Bounds on the spin states of a square of two-orbital ions with five electrons

The cluster has eight orbitals and five electrons, with model parameters in eV:
- ions A, B, C and D: orbitals a and b at ε = 0; U = 1.5, J = 0.3
Each atom has Σ εᵢnᵢ + U Σ nᵢ↑nᵢ↓, plus Kanamori's (U − 5J/2)nᵢnⱼ − 2J Sᵢ·Sⱼ + J(c†ᵢ↑c†ᵢ↓cⱼ↓cⱼ↑ + h.c.) for each pair of its orbitals. The hopping −t Σσ (c†ᵢσ cⱼσ + h.c.) has t = 0.2 for A(a)–B(a), B(a)–C(a), C(a)–D(a) and A(a)–D(a); t = 0.05 for A(b)–B(b), B(b)–C(b), C(b)–D(b) and A(b)–D(b).

E(S) is this finite model's lowest energy with total spin S, measured from 0.6 eV, the rounded minimum without hopping. Which spin is lowest, and how much of the Hilbert space does a proof need?

Bounds are rounded outwards (lower ones down, upper ones up, after a tiny safety margin that can shift even round values). Unless stated otherwise, differences and percentages come from the printed numbers.

Write n(s) for an atom with n electrons and spin s. The atomic multiplets used below are
- A, B, C and D: 0(0) at 0; 1(1/2) at 0; 2(1) at 0.6; 2(0) at 1.2 and 1.8; 3(1/2) at 3

Sort the states of spin S into classes by the multiplet on each atom, merging classes that differ by a symmetry of the bond pattern. If a state's parts have lengths xₖ, then ⟨H⟩ ≥ Σ fₖxₖ² − 2Σ τₖₗxₖxₗ, where fₖ is class k's atomic energy and τₖₗ, for l < k, is the norm of the hopping between two classes. So this comparison matrix's lowest eigenvalue bounds E(S) from below. H also conserves the parity of the electron count in each of {A(a), B(a), C(a), D(a)} and {A(b), B(b), C(b), D(b)}, so each parity sector can have its own matrix, and E(S) is at least the least of their bounds. Numerically a lowest state lies in (even, odd) for S = 1/2 and 3/2 and (odd, even) for S = 5/2. There the matrix has 28 classes for S = 1/2, 15 classes for S = 3/2 and three classes for S = 5/2, of which the table lists the main ones. Hopping within a class lowers f by the amount shown.

class | A B C D | f | τ to earlier rows, S = 1/2 | τ to earlier rows, S = 3/2 | τ to earlier rows, S = 5/2 | x² at the bound, S = 3/2 | true weight
1 | 2(1) 1(1/2) 1(1/2) 1(1/2) | 0 | 0.251 within | 0.290 within | 0.400 within | 0.627 | 0.791
2 | 2(0) 1(1/2) 1(1/2) 1(1/2) | 0.6 | 0.342 to 1, 0.217 within | 0.292 to 1, 0.250 within | no such state | 0.100 | 0.052
3 | 2(1) 1(1/2) 2(1) 0(0) | 0.6 | 0.296 to 1 | 0.298 to 1 | 0.406 to 1 | 0.054 | 0.058
4 | 2(1) 2(1) 1(1/2) 0(0) | 0.6 | 0.287 to 1, 0.245 to 3, 0.0500 within | 0.287 to 1, 0.265 to 3, 0.0500 within | 0.212 to 1, 0.0707 to 3, 0.200 within | 0.070 | 0.055
5 | 2(0) 1(1/2) 1(1/2) 1(1/2) | 1.2 | 0.261 to 1, 0.181 to 2, 0.154 within | 0.246 to 1, 0.206 to 2, 0.154 within | no such state | 0.030 | 0.013
6 | 2(1) 1(1/2) 2(0) 0(0) | 1.2 | 0.252 to 1, 0.250 to 2, 0.179 to 4 | 0.252 to 1, 0.287 to 2, 0.179 to 4 | no such state | 0.036 | 0.010
7 | 2(1) 2(0) 0(0) 1(1/2) | 1.2 | 0.252 to 1, 0.100 to 6 | 0.252 to 1, 0.200 to 6 | no such state | 0.020 | 0.009
8 | 2(1) 2(0) 1(1/2) 0(0) | 1.2 | 0.250 to 2, 0.206 to 3, 0.125 to 6, 0.200 to 7 | 0.287 to 2, 0.230 to 3, 0.125 to 6, 0.200 to 7 | no such state | 0.014 | 0.002
9 | 2(0) 1(1/2) 2(0) 0(0) | 1.8 | 0.357 to 2, 0.252 to 7 | no such state | no such state | – | –
10 | 2(0) 2(0) 1(1/2) 0(0) | 1.8 | 0.252 to 2, 0.179 to 6, 0.177 to 9, 0.200 within | no such state | no such state | – | –
11 | 2(1) 1(1/2) 2(0) 0(0) | 1.8 | 0.250 to 1, 0.0433 to 4, 0.250 to 5, 0.103 to 8 | 0.250 to 1, 0.0433 to 4, 0.287 to 5, 0.103 to 8 | no such state | 0.012 | 0.00001
12 | 2(1) 2(0) 0(0) 1(1/2) | 1.8 | 0.250 to 1, 0.0250 to 11 | 0.250 to 1, 0.0500 to 11 | no such state | 0.009 | <10⁻⁵
13 | 3(1/2) 1(1/2) 0(0) 1(1/2) | 2.4 | 0.337 to 4, 0.179 to 7, 0.179 to 8, 0.217 to 10, 0.177 to 12 | 0.287 to 4, 0.206 to 7, 0.206 to 8, 0.203 to 12 | no such state | 0.004 | 0.001
14 | 3(1/2) 1(1/2) 1(1/2) 0(0) | 2.4 | 0.346 to 1, 0.206 to 2, 0.252 to 4, 0.200 to 5, 0.146 to 7, 0.146 to 8, 0.177 to 10, 0.146 to 12, 0.283 to 13 | 0.283 to 1, 0.206 to 2, 0.206 to 4, 0.200 to 5, 0.146 to 7, 0.146 to 8, 0.146 to 12, 0.283 to 13 | no such state | 0.020 | 0.009
the rest | … | … | … | … | … | 0.004 | <0.0001

With their entries unrounded, the whole matrices' lowest eigenvalues are at least −0.9239, −0.8650 and −0.5945. Next, keep all states below a cut in f. Alone they give an upper bound. Keeping their coupling to the rest, whose own block is replaced by floors from its comparison matrix, gives a lower bound. For S = 3/2 the cuts keep 208 and 480 of 504 states. The last row is a verified diagonalization, and the others took 3.5 s in all.

method | E(1/2) | E(3/2) | E(5/2)
classes by charge alone | ≥ −0.8485 | ≥ −0.8209 | ≥ −0.6713
classes by multiplet | ≥ −1.0291 | ≥ −0.9854 | ≥ −0.6713
classes by multiplet and parity | ≥ −0.9541 | ≥ −0.9039 | ≥ −0.5945
cut at 1 eV | [−0.556, −0.421] | [−0.5185, −0.4269] | [−0.4001, −0.3999]
cut at 3 eV | [−0.4893, −0.4884] | [−0.4950, −0.4949] | [−0.4001, −0.3999]
all states | [−0.48925, −0.48924] | [−0.49495, −0.49494] | [−0.40001, −0.39999]

For S = 3/2 the multiplet bound in the sector shown misses the last row's upper end by 0.37006 eV, or 75% of |E(3/2)|, which measures the gain from hopping. Making the true state's couplings between classes all negative accounts for <0.1% of the unrounded slack; that part is interference around loops of classes. Finer classes needn't help: for S = 1/2 and 3/2, splitting the charge classes by multiplet lowers the bound. The ground state is a quartet, and the doublet is 5.69 to 5.71 meV higher. Given its upper bound, the rows down to the cut at 3 eV already exclude the other spins shown. Comparing the bounds by multiplet and parity with each other would wrongly favour S = 1/2.

With every hopping scaled, the bound by multiplet and parity and a numerical eigenvector give these brackets.

factor | E(1/2) | E(3/2) | E(5/2) | width/|E(3/2)|
0.25 | [−0.124, −0.078] | [−0.131, −0.088] | [−0.119, −0.099] | 49%
0.5 | [−0.338, −0.189] | [−0.340, −0.199] | [−0.265, −0.199] | 71%
1.5 | [−1.710, −0.849] | [−1.566, −0.846] | [−0.946, −0.599] | 85%
2 | [−2.532, −1.244] | [−2.271, −1.229] | [−1.304, −0.799] | 85%